Consistent marginals for the self-dual ANNNI chain

Each site n ∈ ℤ has a spin ½, with Pauli matrices Xₙ, Yₙ, Zₙ, and

H = Σₙ [−XₙXₙ₊₁ − Zₙ − ZₙZₙ₊₁ − XₙXₙ₊₂].

Bound the ground-state energy per site, e, by requiring a cluster's density matrix to look translation invariant.

Gaps and percentages come from the printed, rounded numbers, unless stated otherwise.

On sites 1…4, sharing each term equally among its copies gives

K = −(1/3) (X₁X₂ + X₂X₃ + X₃X₄ + Z₁Z₂ + Z₂Z₃ + Z₃Z₄) − (1/4) (Z₁ + Z₂ + Z₃ + Z₄) − (1/2) (X₁X₃ + X₂X₄),

whose translates add up to H. The sectors of K begin at −2.5559 for even parity of the number of steps down from all spins up and −2.149 for odd. So e ≥ −2.5559 (bounds are verified and rounded outwards). Averaged over translations, the true state has the same reduced density matrix (marginal) on sites 1, 2, 3 and on 2, 3, 4, and minimizing ⟨K⟩ under that condition raises the bound to −2.5300. To see what matters, each row below requires one more operator to have the same mean on all its copies in the cluster. Each was picked for its gain and simplicity, from up to 13 tried at that step.

operator | copies' means in the previous optimal density matrix | e ≥ | part of the full gain so far
ZₙZₙ₊₁ | 0.68, 0.56, 0.68 | −2.5402 | 61%
XₙXₙ₊₁ | 0.634, 0.690, 0.634 | −2.5300 | 100%

The multipliers of these conditions add terms that cancel between translates. Rounded, they give the certificate

K′ = −0.5 X₁X₂ − 0.5 X₃X₄ − 0.25 Z₁ − 0.25 Z₂ − 0.25 Z₃ − 0.25 Z₄ − 0.1 Z₁Z₂ − 0.8 Z₂Z₃ − 0.1 Z₃Z₄ − 0.5 X₁X₃ − 0.5 X₂X₄.

The sectors of K′ begin at −2.5301 for even parity and −2.295 for odd. So e ≥ −2.5301. The last row's −2.5300 uses the multipliers before rounding, in a separate certificate.

On sites 1…5, equal shares give −2.5057, and equal marginals on 1…4 and on 2…5 give −2.4650.

operator | copies' means in the previous optimal density matrix | e ≥ | part of the full gain so far | lost if only this row is dropped (from unrounded values)
ZₙZₙ₊₁ | 0.68, 0.56, 0.56, 0.68 | −2.4776 | 69% | 5%
Zₙ | 0.68, 0.63, 0.59, 0.63, 0.68 | −2.4718 | 83% | 25%
YₙYₙ₊₁ | −0.261, −0.240, −0.240, −0.261 | −2.4653 | 99% | 16%

Rounded, the multipliers of these conditions give

K″ = −0.2 X₁X₂ − 0.3 X₂X₃ − 0.3 X₃X₄ − 0.2 X₄X₅ + 0.1 Z₁ − 0.2 Z₂ − 0.8 Z₃ − 0.2 Z₄ + 0.1 Z₅ − 0.5 Z₁Z₂ − 0.5 Z₄Z₅ − 0.3 X₁X₃ − 0.4 X₂X₄ − 0.3 X₃X₅ − 0.3 Y₁Y₂ + 0.3 Y₂Y₃ + 0.3 Y₃Y₄ − 0.3 Y₄Y₅.

The sectors of K″ begin at −2.46603 for even parity and −2.370 for odd. So e ≥ −2.4661. The last row's −2.4653 uses the multipliers before rounding, and the full −2.4650 uses all the conditions, in separate certificates.

Matrix-product states of bond dimension χ give e ≤ −2.364 (χ = 2), −2.369 (χ = 4) and −2.370 (χ = 8 to 32). The best product state found has −2.250, so the correlation energy is about 0.120. The table's three lower bounds impose no condition, equal means for the terms of H, and equal marginals. The gap from the third to −2.370 is given relative to the correlation energy.

cluster | states | no condition | terms of H | marginals | gap | time
1, 2, 3 | 8 | −8/3 | −8/3 | −8/3 | 247% | 0.4 s
1…4 | 16 | −2.5559 | −2.530 | −2.5300 | 133% | 0.03 s
1…5 | 32 | −2.5057 | −2.466 | −2.4650 | 79% | 0.04 s
1…6 | 64 | −2.479 | −2.436 | −2.435 | 54% | 0.08 s
1…7 | 128 | −2.461 | −2.418 | −2.417 | 39% | 0.6 s

Hence −2.417 ≤ e ≤ −2.370. The lower bound comes from the marginals on sites 1…7, by a separate certificate that is not printed. On sites 1…7, operators outside H close 2% of the gap left at −2.418.

uncertified mean | optimum on 4 spins | on 7 | trial state
XₙXₙ₊₁ | 0.645 | 0.637 | 0.631
Zₙ | 0.645 | 0.637 | 0.631
ZₙZₙ₊₁ | 0.620 | 0.571 | 0.554
XₙXₙ₊₂ | 0.620 | 0.571 | 0.555

The optimum has entropy under 0.01 bits on sites 1…4 but 0.67 on 1, 2, 3, a drop that no translation-invariant state can have. On 1…7 the drop is 0.68 bits.

With coefficient g on O = XₙXₙ₊₁ + XₙXₙ₊₂, equal marginals within sites 1…6 and freshly optimized trial states with χ ≤ 16 give:

g | e ≥ | e ≤ | product state | gap | ⟨O⟩ at the optimum | in the trial state
−0.25 | −2.01471 | −2.01433 | −2.00000 | 2.7% | 0.126 | 0.121
−0.5 | −2.0695 | −2.0644 | −2.0000 | 7.9% | 0.332 | 0.291
−1 | −2.435 | −2.370 | −2.250 | 54% | 1.217 | 1.187
−1.5 | −3.214 | −3.188 | −3.125 | 41% | 1.771 | 1.822
−2 | −4.139 | −4.128 | −4.083 | 24% | 1.904 | 1.919